Ground-state bootstrap of coupled anharmonic modes

On the whole of ℝ², with ħ = 1, H = ½(p_x² + p_y²) + V and
  V = −0.5x² + 0.25x⁴ + 0.5y² + 0.1y⁴ + 0.25xy.
Bound the ground energy E₀ on both sides.

Bounds, including derived ones, are rounded outwards (lower ones down, upper ones up). Widths and growth factors come from the printed numbers, and keep two significant digits.

The ground state is invariant under (x, y) → (−x, −y). The partial derivatives of V are
  V_x = x³ − x + 0.25y
  V_y = 0.4y³ + 0.25x + y
Stationarity, ⟨[H, O]⟩ = 0, gives
  O = xp_x: ⟨p_x²⟩ = ⟨x⁴⟩ − ⟨x²⟩ + 0.25⟨xy⟩
  O = yp_y: ⟨p_y²⟩ = 0.4⟨y⁴⟩ + 0.25⟨xy⟩ + ⟨y²⟩
  O = xp_y − yp_x: −⟨x³y⟩ + 0.4⟨xy³⟩ + 0.25⟨x²⟩ + 2⟨xy⟩ − 0.25⟨y²⟩ = 0
So E₀ = ⟨ε⟩, with ε = 0.75x⁴ + 0.3y⁴ − x² + 0.5xy + y².

Every state has ⟨O†O⟩ ≥ 0, and the ground state also has ⟨O†[H, O]⟩ ≥ 0, as O cannot lower its energy. For O = ∂_x + W, with a polynomial W, these are ⟨P⟩ ≥ 0 and ⟨N⟩ ≥ 0, where
  P = xV_x + W² − W_x, N = ½V_xx − 2WV_x + 0.5|∇W|², and likewise in the other variables.

From below:
  O = ∂_x + 0.4x + 0.2y: P₁ = x⁴ − 0.84x² + 0.41xy + 0.04y² − 0.4
  O = ∂_y + 0.2x + 1.1y: P₂ = 0.4y⁴ + 0.04x² + 0.69xy + 2.21y² − 1.1
  ε − 0.5P₁ − 0.5P₂ = 0.25x⁴ + 0.1y⁴ − 0.6x² − 0.05xy − 0.125y² + 0.75
This equals 0.29 + Σ vᵀGv, where the positive pivots of G's Gaussian elimination show that it is a sum of squares:
  v = (y², x², 1), G = [0.1, 0, −0.079; 0, 0.25, −0.3105; −0.079, −0.3105, 0.46], pivots ≈ 0.10, 0.25, 0.012
  v = (y, x), G = [0.033, −0.025; −0.025, 0.021], pivots ≈ 0.033, 0.0021
Hence E₀ ≥ 0.29.

From above:
  O = ∂_x + 2x: N₃ = −4x⁴ + 5.5x² − xy + 1.5
  O = ∂_y + 1.3y: N₄ = −1.04y⁴ − 0.65xy − 2y² + 1.345
  −ε − 0.19N₃ − 0.45N₄ = 0.01x⁴ + 0.168y⁴ − 0.045x² − 0.0175xy − 0.1y² − 0.89025
This equals −0.98 + vᵀGv:
  v = (y², xy, x², 1), G = [0.168, 0, −0.005, −0.05; 0, 0.01, 0, −0.00875; −0.005, 0, 0.01, −0.0225; −0.05, −0.00875, −0.0225, 0.08975], pivots ≈ 0.17, 0.010, 0.0099, 0.0088
Hence E₀ ≤ 0.98.

Give weight 1 to x and y and weight 2 to each momentum. Both conditions, for all O up to a total weight, and stationarity, for products of two such O, form a semidefinite program in the moments. Its least and greatest ⟨H⟩ bound E₀, and its duals are checked exactly. The width between the bounds is relative to the zero-point energy, E₀ − min V ≈ 0.979.

constraints | free moments | lower | upper | width | seconds
⟨V⟩ with position moments only | 8 | −0.2819 | none | — | 0.02
weight 2, without ⟨O†[H, O]⟩ ≥ 0 | 7 | 0.364 | none | — | 0.02
weight 2 (8 operators) | 7 | 0.364 | 0.931 | 0.58 | 0.04
weight 3 (16 operators) | 15 | 0.6896 | 0.777 | 0.089 | 0.06
weight 4 (30 operators) | 24 | 0.697377 | 0.7017 | 0.0044 | 0.2
weight 5 (50 operators) | 39 | 0.69743578 | 0.6974441 | 8.5×10⁻⁶ | 0.6
weight 6 (80 operators) | 55 | 0.697436168 | 0.697436199 | 3.2×10⁻⁸ | 2

Trial states give E₀ ≤ 0.7064 (Hartree product) and E₀ ≤ 0.697436176 (44 oscillator states a variable). The bootstrap's upper bound passes the first at weight 4.

With constraints left out at weight 4, each bound's distance from the opposite end of the best interval, [0.697436168, 0.697436176], grows by the factor in brackets:

restriction | lower | upper
no O above weight 2 mixes variables | 0.69725 (×3.1) | 0.7029 (×1.3)
⟨O†O⟩ only without momenta | 0.513 (×3100) | 0.813 (×27)
⟨O†O⟩ only to weight 3 | 0.6907 (×110) | 0.750 (×12)
no O of weight 4 acts on x | 0.6897 (×130) | 0.774 (×18)
no O of weight 4 acts on y | 0.69726 (×3.0) | 0.7045 (×1.7)

The same constraints bound other means. The further columns are uncertified.

mean of | certified at weight 4 | a loose optimum at weight 2, without ⟨O†[H, O]⟩ ≥ 0 | Hartree product state
x² | [0.667, 0.682] | 1.22 | 0.67
y² | [0.42103, 0.42144] | 0.49 | 0.41
xy | [−0.0730, −0.0706] | −0.19 | 0 within 10⁻⁴
x⁴ | [1.105, 1.125] | 1.48 | 1.09
p_x² | [0.4194, 0.4264] | 0.22 | 0.42

O = x − 0.23y − 0.07x³ + 0.02x²y has zero mean, ⟨O[H, O]⟩ ≤ 0.4061 and ⟨O²⟩ ≥ 0.5707, so E₁ − E₀ ≤ 0.712 (diagonalization gives 0.692). The variance of y is at least 0.421, so the dipole sum rule makes its polarizability at least 4 × 0.421² ≥ 0.708. The harmonic approximation min V + ½Σω, with min V ≈ −0.2818 and ω ≈ 1.011, 1.496, gives 0.9717, which is provably too high.